Moment hierarchy for the transverse-field Ising ferromagnet on a partly bond-decorated star lattice, J = (−1, −0.6), h = 2

Spins 1/2 with Pauli matrices X, Y, Z sit on the infinite star lattice with an extra site on each bond of one kind. Its 2D cell has nine sites (A1 to A6, B1 to B3), and B1(1,0) is B1 shifted by (1,0) cells. Each cell's twelve bonds form two symmetry classes:
class 1, J₁ = −1: A1–A2, A1–A3, A2–A3, A4–A5, A4–A6, A5–A6 (original bonds, making triangles)
class 2, J₂ = −0.6: A1–B3, A2–B2, A3–B1, A4–B2, A5–B1(1,0), A6–B3(0,1) (making three-site paths)
H = Σ J ZᵢZⱼ − h Σ Xᵢ counts each bond once, with h = 2. Bound the ground-state energy per site, e.

Bounds and proved ranges are rounded outwards (lower ends down, upper ends up). Gaps and percentages come from the printed numbers.

Let z₁, z₂ be the means of ⟨ZZ⟩ over each class and x(A), x(B) those of ⟨X⟩ over each letter's sites. Then e = −(2/3)z₁ − 0.4 z₂ − (4/3)x(A) − (2/3)x(B). Squares give a first bound. Products are symmetrized, so that anticommuting strings cancel, and a string outside H is bounded by ±1.
Call A1 site 0 and A2, A3, B3 sites 1 to 3, with T₁ = Z₀Z₁+Z₀Z₂, T₂ = Z₀Z₃ and T₃ = X₀. For V = −1.1 + 0.3 T₁ + T₃,
  0 ≤ V² = 1.21 − 0.66 T₁ − 2.2 T₃ + 0.09 T₁² + 0.6 T₁T₃ + T₃².
On average T₁ = 2z₁, T₃ = x(A), T₁² = 2 + 2z₁, T₁T₃ = 0 and T₃² = 1, so −1.14 z₁ − 2.2 x(A) ≥ −2.39.
Call B1 site 0 and A3, A5(−1,0) sites 1 to 2, with T₁ = Z₀Z₁+Z₀Z₂ and T₂ = X₀. For V = −1.1 + 0.3 T₁ + T₂,
  0 ≤ V² = 1.21 − 0.66 T₁ − 2.2 T₂ + 0.09 T₁² + 0.6 T₁T₂ + T₂².
On average T₁ = 2z₂, T₂ = x(B), T₁² ≤ 4, T₁T₂ = 0 and T₂² = 1, so −1.32 z₂ − 2.2 x(B) ≥ −2.57.
Multiplying by 0.5848 and 10/33 and adding gives e ≥ −2.17646 + R, with the remainder R = 0.000006 z₁ − 0.04678 x(A) (rounded away from zero). Since z₁ ≥ −1 and x(A) ≤ 1, R ≥ −0.04679. So e ≥ −2.2233.

Any state bounds e from above. These repeat a unit along the given cell vectors, perhaps with commuting or disjoint gates on top, so that interval arithmetic can evaluate them on the infinite lattice.
optimized unit | repeated by | e ≤
nine unentangled spins | (1,0) (0,1) | −2.0175
nine spins with 12 commuting gates exp(−iθSᶻSᶻ), one a bond, in local axes | (1,0) (0,1) | −2.1286
one 16-site and one 11-site cluster | (1,1) (1,−2) | −2.1268
one 14-site and one 13-site cluster joined by five 4-site gates | (1,0) (1,−3) | −2.1358

The matrix ⟨P†Q⟩ over any list of operators is positive semidefinite in every state. A ground state averaged over symmetries keeps its energy, so entries can be equated under translations and 12 point operations, and many vanish or coincide by spin symmetries and time reversal. Optimizing over the remaining entries, or moments, is a semidefinite program, whose dual certificate is verified in interval arithmetic. Lists are centred on A1 and B1, with 1 included, and reach is the sum of an operator's sites' distances from the centre, in bonds. For example, with A1, A2, B3, A3 as sites 0 to 3, the matrix's real part includes
P \ Q | Z₀ | Z₁ | Z₂ | Z₃ | iY₀
Z₀ | 1 | z₁ | z₂ | z₁ | x(A)
Z₁ | z₁ | 1 | ⟨Z₁Z₂⟩ | z₁ | 0
Z₂ | z₂ | ⟨Z₁Z₂⟩ | 1 | ⟨Z₁Z₂⟩ | 0
Z₃ | z₁ | z₁ | ⟨Z₁Z₂⟩ | 1 | 0
iY₀ | x(A) | 0 | 0 | 0 | 1

rung | operators added (how many at each centre) | moments | e ≥ | relative gap to −2.1358 | uncertified z₁, z₂, x(A), x(B) | seconds
1 | X, Y, Z to reach 1 (12+9); H's own bond strings to reach 1 (3+2) | 18 | −2.1624 | 1.2% | 0.40, 0.28, 0.86, 0.95 | <0.1
2 | X, Y, Z to reach 4 (51+45); H's own bond strings to reach 8 (20+16) | 166 | −2.1431 | 0.34% | 0.37, 0.19, 0.88, 0.96 | <0.1
3 | other Pauli strings on bonds to reach 4 (56+64) | 482 | −2.1366 | 0.037% | 0.35, 0.17, 0.89, 0.97 | 0.2
4 | products of spins two steps apart to reach 3 (63+45) | 853 | −2.1363 | 0.023% | 0.34, 0.17, 0.89, 0.97 | 0.6
5 | three-spin products to reach 2 (81+27) | 1262 | −2.1363 | 0.023% | 0.34, 0.17, 0.89, 0.97 | 2
6 | X, Y, Z to reach 8 (165+165); other Pauli strings on bonds to reach 5 (88+96); products of spins two steps apart to reach 4 (99+81) | 4494 | −2.1362 | 0.019% | 0.34, 0.17, 0.89, 0.97 | 26
Three-spin products live on connected triples.

Starting from rung 5's −2.1363, each group of operators is either dropped or extended by one shell, and the extensions' gains were used to choose rung 6:
operators | e ≥ if dropped | next reach (how many) | moments | e ≥ if extended
X, Y, Z | −2.1376 | 5 (69+69) | 1637 | −2.1362
H's own bond strings | −2.1363 | 9 (26+24) | 1406 | −2.1363
other Pauli strings on bonds | −2.1363 | 5 (88+96) | 1784 | −2.1363
products of spins two steps apart | −2.1363 | 4 (99+81) | 1749 | −2.1363
three-spin products | −2.1363 | 3 (162+135) | 1656 | −2.1363

Rung 6 raises the −2.2233 worked out above to −2.1362, with a separate certificate that isn't printed. So −2.1362 ≤ e ≤ −2.1358. Quantum Monte Carlo on 900 sites at temperature 1/10 gives an uncertified −2.1361 ± 0.0005. Minimizing and maximizing a mean under rung 5 and e ≤ −2.1358 bounds it too.
symmetry-averaged mean | rung 6, uncertified | best trial state | proved range
z₁ | 0.344 | 0.343 | 0.321 to 0.367
z₂ | 0.166 | 0.163 | 0.147 to 0.187
x(A) | 0.895 | 0.895 | not run
x(B) | 0.972 | 0.972 | 0.964 to 0.978
ZZ on A1–A6(0,−1) (2 steps) | 0.046 | not run | 0.018 to 0.080
ZZ on A1–B1 (2 steps) | 0.083 | not run | 0.066 to 0.103
ZZ on A1–A4 (3 steps) | 0.026 | not run | 0.006 to 0.055
ZZ on A1–B2(0,−1) (4 steps) | 0.008 | not run | not run
ZZ on A1–A5 (4 steps) | 0.016 | not run | not run

At other values of h, rung 5 and a state with commuting gates, its repeating unit and angles chosen afresh for each row, give these bounds, beside the rung's uncertified means:
h | e ≥ | e ≤ | relative gap | z₁ | z₂ | x(A) | x(B) | ZZ on A1–A6(0,−1)
0.5 | −1.1331 | −1.1329 | 0.018% | 0.96 | 0.90 | 0.20 | 0.39 | 0.96
1 | −1.3355 | −1.3284 | 0.53% | 0.79 | 0.62 | 0.48 | 0.72 | 0.72
1.5 | −1.6927 | −1.6730 | 1.2% | 0.49 | 0.26 | 0.79 | 0.93 | 0.16
2.5 | −2.6053 | −2.5920 | 0.51% | 0.26 | 0.13 | 0.94 | 0.98 | 0.03
3 | −3.0856 | −3.0754 | 0.33% | 0.21 | 0.10 | 0.96 | 0.99 | 0.02
4 | −4.0623 | −4.0551 | 0.18% | 0.15 | 0.08 | 0.98 | 0.99 | 0.01